A Delsarte–Yudin test of the cross-polytope in 11 dimensions as a ground state of 1/r³ on S¹⁰

N = 22 classical particles lie on the unit sphere in ℝ¹¹, and r is the chord between two. The energy E sums 1/r³ over all 231 pairs, and E₀ is its minimum. The candidate is the vectors in ℝ¹¹ with 1 entry ±1 and any others 0, normalized.

Bounds are rounded outwards (lower ones down, upper ones up).

A vector that shares j nonzero positions with a given one, i of them with the opposite sign, can be chosen in C(1, j) C(j, i) C(10, 1 − j) 2^(1 − j) ways, and the inner product is j − 2i.

With t = x·y = 1 − r²/2, a pair has f(t) = 1/(2 − 2t)^(3/2). The zonal polynomials of S¹⁰ are P₁ = t, P₂ = (11t² − 1)/10, P₃ = (13t³ − 3t)/10, P₄ = (65t⁴ − 26t² + 1)/40, … Decimals are calculated from unrounded values, and then rounded.
t | partners n | f | P₂ | P₃ | P₄
−1 | 1 | 0.125 | 1 | −1 | 1
0 | 20 | 0.3535534 | −1/10 | 0 | 1/40
So E/N = ½ Σ n f = 3.598034. The candidate's structure factors S_k = 1 + Σ n P_k are S₁ = 0, S₂ = 0, S₃ = 0, S₄ = 5/2, so it's a 3-design. Any configuration's S_k are sums of squares, and for h = Σ c_k P_k,
2E/N = 22c₀ − h(1) + Σ n (f − h) + Σ_(k≥1) c_k S_k.
A bound needs h ≤ f and c₁, c₂, … ≥ 0.

Equality needs h to touch f at each of the candidate's values of t, tangentially except at −1. That takes degree 2, which the design's strength covers. The divided differences of f at −1, 0, 0 are
order 0: 0.125, 0.3535534, 0.3535534
order 1: 0.2285534, 0.5303301
order 2: 0.3017767
Newton's products expand as
t + 1 = 1 + P₁
(t + 1)t = 1/11 + P₁ + (10/11) P₂
So h = 0.3809876 + 0.5303301 P₁ + 0.2743425 P₂. The slack f − h = (t + 1)t² f⁽³⁾(ξ)/6 is nonnegative, like every derivative of f.

Hence E₀/N ≥ (22c₀ − h(1))/2 ≈ (22 × 0.3809876 − 1.18566)/2. Both slack sums vanish exactly on the candidate, so it is a ground state, and 3.59803 ≤ E₀/N ≤ 3.59804. Newton's products have no negative coefficient on P₁, P₂, …, so the proof works for every f with nonnegative derivatives: the candidate is universally optimal in Cohn and Kumar's sense.

Lower degrees give 3.46 (degree 1, contacts at −0.048).